An electron in a disc with a harmonic potential: local-energy bounds

In effective atomic units, H = −½∇² + 0.125r² acts in the 2D continuum region r < 3, with ψ = 0 at r = 3. States go as e^(imφ). Bound E, the second level with m = 0, from both sides. Levels are counted within that sector.

Bounds, including intermediate ones, are rounded outwards (lower ones down, upper ones up). Gaps and shortfalls come from the printed numbers.

Since 0.125r² ≥ 0, and the second level without it is at least 1.692, E ≥ 1.692.

Put r = 3x and write the radial function as f(x). On 0 < x < 1,
  Hf = [−4x f″ − 4f′ + 81x³ f]/(72x).
The boundary condition is f(1) = 0. Any such f with one simple node and a bounded local energy e = Hf/f is the second eigenfunction of H − e, with eigenvalue 0, so E lies between the extremes of e. The node is put at x = 2/5. For e to stay finite, f needs f′(0) = 0, f″(1) = −f′(1) and f″(2/5) = −(5/2)f′(2/5).

The simplest choice is f = 380 − 5087x² + 8302x³ − 3945x⁴ + 350x⁵ = (1 − x)(2 − 5x)(190 + 665x − 691x² + 70x³). Then e = (40696 − 7000x + 15390x² + 53865x³ − 55971x⁴ + 5670x⁵)/(13680 + 47880x − 49752x² + 5040x³), which is least near x = 0.40 and greatest at x = 1, so 1.68 ≤ E ≤ 3.125.

Degree 7 allows:
  f = (1 − x)(2 − 5x)(16 + 56x + 8x² − 162x³ + 125x⁴ − 25x⁵) = 32 − 296x² − 100x³ + 1424x⁴ − 1735x⁵ + 800x⁶ − 125x⁷,
  f′ = −592x − 300x² + 5696x³ − 8675x⁴ + 4800x⁵ − 875x⁶,
  f″ = −592 − 600x + 17088x² − 34700x³ + 24000x⁴ − 5250x⁵,
  72x·Hf = 4736x + 3600x² − 88544x³ + 173500x⁴ − 139176x⁵ + 16400x⁶ + 115344x⁷ − 140535x⁸ + 64800x⁹ − 10125x¹⁰,
  e = (2368 + 10088x − 14884x² + 9436x³ + 648x⁴ − 13122x⁵ + 10125x⁶ − 2025x⁷)/(1152 + 4032x + 576x² − 11664x³ + 9000x⁴ − 1800x⁵).
Expand both polynomials in x^j(1 − x)^(7 − j):
j | numerator | denominator | ratio
0 | 2368 | 1152 | 2.056
1 | 26664 | 12096 | 2.204
2 | 95372 | 48960 | 1.948
3 | 169216 | 92016 | 1.839
4 | 174192 | 89064 | 1.956
5 | 97646 | 45648 | 2.139
6 | 26253 | 11880 | 2.210
7 | 2634 | 1296 | 2.032
The denominators are positive, so f has no other zero and e is a weighted mean of the ratios. Rows 3 and 6, rounded outwards, prove 1.838 ≤ E ≤ 2.210. Subdivision sharpens that to 1.956 ≤ E ≤ 2.121, with e least near x = 0.42.

Degree 11 does better:
  f = (1 − x)(2 − 5x)(98 + 343x + 53x² − 669x³ − 288x⁴ + 562x⁵ + 938x⁶ − 1630x⁷ + 861x⁸ − 160x⁹) = 196 − 1805x² + 6x³ + 4372x⁴ − 205x⁵ − 3498x⁶ − 7016x⁷ + 17822x⁸ − 14497x⁹ + 5425x¹⁰ − 800x¹¹,
  f′ = −3610x + 18x² + 17488x³ − 1025x⁴ − 20988x⁵ − 49112x⁶ + 142576x⁷ − 130473x⁸ + 54250x⁹ − 8800x¹⁰,
  f″ = −3610 + 36x + 52464x² − 4100x³ − 104940x⁴ − 294672x⁵ + 998032x⁶ − 1043784x⁷ + 488250x⁸ − 88000x⁹,
  72x·Hf = 28880x − 216x² − 263932x³ + 20500x⁴ + 357507x⁵ + 1375622x⁶ − 4208300x⁷ + 4680423x⁸ − 2453338x⁹ − 181096x¹⁰ + 1443582x¹¹ − 1174257x¹² + 439425x¹³ − 64800x¹⁴,
  e = (14440 + 50432x + 8446x² − 86269x³ − 144303x⁴ + 398423x⁵ − 348912x⁶ + 122962x⁷ + 75978x⁸ − 132030x⁹ + 69741x¹⁰ − 12960x¹¹)/(7056 + 24696x + 3816x² − 48168x³ − 20736x⁴ + 40464x⁵ + 67536x⁶ − 117360x⁷ + 61992x⁸ − 11520x⁹).
Expand both polynomials in x^j(1 − x)^(11 − j):
j | numerator | denominator | ratio
0 | 14440 | 7056 | 2.0465
1 | 209272 | 102312 | 2.0454
2 | 1306966 | 638856 | 2.0458
3 | 4641785 | 2261736 | 2.0523
4 | 10286641 | 5023296 | 2.0478
5 | 14944234 | 7313184 | 2.0435
6 | 14624539 | 7141536 | 2.0478
7 | 9685428 | 4725216 | 2.0497
8 | 4309401 | 2102328 | 2.0498
9 | 1242702 | 605232 | 2.0533
10 | 210342 | 102384 | 2.0544
11 | 15948 | 7776 | 2.0509
Rows 5 and 10, rounded outwards, prove 2.0434 ≤ E ≤ 2.0545. Subdivision sharpens that to 2.0461 ≤ E ≤ 2.0527, with e least near x = 0.04.

The next level in the sector is Δ ≈ 2.48 higher. Polynomials that share a numerical solution's node, near x = 0.3998, are fitted to flatten e about its energy. Checked exactly, they give:
degree | lower | upper | gap/Δ | seconds
7 | 1.97 | 2.11 | 0.056 | 0.01
9 | 2.0444 | 2.0528 | 0.0034 | 0.02
11 | 2.04875 | 2.04899 | 9.7e-5 | 0.02
13 | 2.0488703 | 2.0488747 | 1.8e-6 | 0.04
16 | 2.048872432 | 2.048872503 | 2.9e-8 | 0.06

At E ≈ 2.049 the eigenfunction's series begins 1 − 9.22x² + 22.5x⁴, and f/196 begins 1 − 9.21x² + 0.0306x³ + 22.3x⁴ − 1.05x⁵. The printed f of degree 11 has ⟨r⟩ ≈ 1.487, against 1.487 for the eigenfunction (both uncertified). Its bounds are 0.0027 Δ apart, while its mean energy is only 2.3e-7 Δ above E (from unrounded values). With the node held at 2/5, the fit of degree 16 gives only 2.0465 ≤ E ≤ 2.0504, a gap of 0.0016 Δ. The comparison bound falls short of the best upper bound by 0.14 Δ (potential's minimum).

Local-energy bounds on the same level as the outer wall moves:
outer wall's r | lower | upper
2.1 | 3.6273 | 3.6274
2.7 | 2.3772 | 2.3773
3 | 2.0488 | 2.0489
3.9 | 1.6010 | 1.6011